Lowest level of a decomino with free and attractive walls

· A B · ·
· C D E F
G H I · ·
· · J · ·

In the union of these 10 unit squares, a particle has the energy ∫|∇ψ|² + ∮αψ², so that ∂ψ/∂n + αψ = 0 on the boundary. Here α = −1 along the right of IJ and the bottom of EF; and α = 0 (free, or Neumann) on every other wall. Bound the lowest eigenvalue λ, in the continuum. Then bound the probabilities of some well-occupied squares.

Bounds, including those on probabilities, are rounded outwards (lower ones down, upper ones up). Gaps and the probabilities' ranges come from the printed bounds.

A constant ψ gives λ ≤ (−1×4)/10 = −2/5. Along a straight run of squares, the energy per unit probability is at least the lowest level of an interval with the same length and end coefficients.

direction | runs | length | α at the ends | level ≥
along x | AB | 2 | 0, 0 | 0
along x | CDEF | 4 | 0, 0 | 0
along x | GHI | 3 | −1, 0 | −1.0097
along x | J | 1 | −1, 0 | −1.4393
along y | ACH | 3 | 0, 0 | 0
along y | BDIJ | 4 | 0, 0 | 0
along y | E, F | 1 | −1, 0 | −1.4393
along y | G | 1 | 0, 0 | 0

No square's two runs are cheaper than E's, so slicing gives λ ≥ −1.4393.

From above, try a piecewise bilinear ψ with these corner values:

 ·  1  2  2  ·  ·
 ·  1  2  4  9 11
 1  2  3  9 17 20
 1  1  5 12  ·  ·
 ·  ·  7 13  ·  ·

Summed over A to J, ∫|∇ψ|² = (6 + 16 + 12 + 166 + 516 + 472 + 4 + 48 + 292 + 268)/6 = 300 and ∫ψ² = (84 + 232 + 150 + 808 + 3678 + 7546 + 58 + 294 + 2038 + 3214)/36 = 3017/6. The integral of ψ² is 2354/3 where α = −1. So λ ≤ −2908/3017 ≤ −0.9638.

Hersch's method gives each shared edge its own number p, and adds p∫ψ² over that edge to the energy on one side and −p∫ψ² on the other, which changes nothing in total. Each square then separates into intervals with these Robin coefficients at their ends (α at walls), and λ is at least the lowest square's level. The table gives each interval's two coefficients and its ground state, with rounded constants and coordinates measured within the square, and adds up the exact levels, each rounded down.

square | x ends: ground state | y ends: ground state | level ≥
A | (0, −0.595): cosh(0.857x) | (−0.345, 0): cosh(0.623(1−y)) | −0.7339 − 0.3886 = −1.1225
B | (0.595, 0): cos(0.703(1−x)) | (−1.086, 0): cosh(1.27(1−y)) | 0.4937 − 1.6165 = −1.1228
C | (0, −0.838): cosh(1.06x) | (−0.249, 0.345): sin(0.0989(1−y) + 0.28) | −1.1329 + 0.0097 = −1.1232
D | (0.838, −1.177): cosh(1.22x + 0.85) | (−0.305, 1.086): sin(0.596(1−y) + 0.50) | −1.4779 + 0.3550 = −1.1229
E | (1.177, −0.354): sin(0.563x + 0.45) | (−1, 0): cosh(1.20(1−y)) | 0.3173 − 1.4393 = −1.1220
F | (0.354, 0): cos(0.562(1−x)) | (−1, 0): cosh(1.20(1−y)) | 0.3159 − 1.4393 = −1.1234
G | (0, −0.832): cosh(1.06x) | (0, 0): 1 | −1.1222
H | (0.832, −1.126): cosh(1.16x + 0.90) | (0, 0.249): cos(0.479y) | −1.3529 + 0.2296 = −1.1233
I | (1.126, −1): sinh(0.981x + 1.3) | (−0.354, 0.305): cosh(0.399(1−y) + 1.0) | −0.9620 − 0.1596 = −1.1216
J | (0, −1): cosh(1.20x) | (0, 0.354): cos(0.562y) | −1.4393 + 0.3159 = −1.1234

Hence λ ≥ −1.1234, set by F and J. Subdividing tightens this. Each row below uses the optimal p on its grid for the lower bound, and Rayleigh–Ritz with piecewise biquadratic functions for the upper one. Graded parts grow as 1:3:5:… from both ends.

parts per side | numbers p | functions | lower | upper | gap/(−upper) | time
1 | 11 | 59 | −1.1228 | −1.1115 | 1.0% | 8 ms
2 equal | 62 | 197 | −1.1199 | −1.1141 | 0.52% | 20 ms
4 graded | 284 | 713 | −1.1167 | −1.1151 | 0.14% | 40 ms
8 graded | 1208 | 2705 | −1.11574 | −1.11533 | 0.037% | 0.1 s
16 graded | 4976 | 10529 | −1.11547 | −1.11536 | 0.0099% | 0.5 s

Add a potential ±v where the ground state has probability P. As a trial state it gives λ(±v) ≤ λ ± vP, so with λ ≤ −1.11536, Hersch's lower bounds on λ(+v) and λ(−v) confine P.

place | v | λ(+v) ≥ | λ(−v) ≥ | proved range of P | best trial state
F | 0.02 | −1.10623 | −1.12519 | 45.6% to 49.2% | 47.4%
E | 0.05 | −1.10423 | −1.12722 | 22.2% to 23.8% | 23.0%
J | 0.02 | −1.11282 | −1.11850 | 12.7% to 15.7% | 14.2%
I | 0.05 | −1.11149 | −1.11987 | 7.7% to 9.1% | 8.4%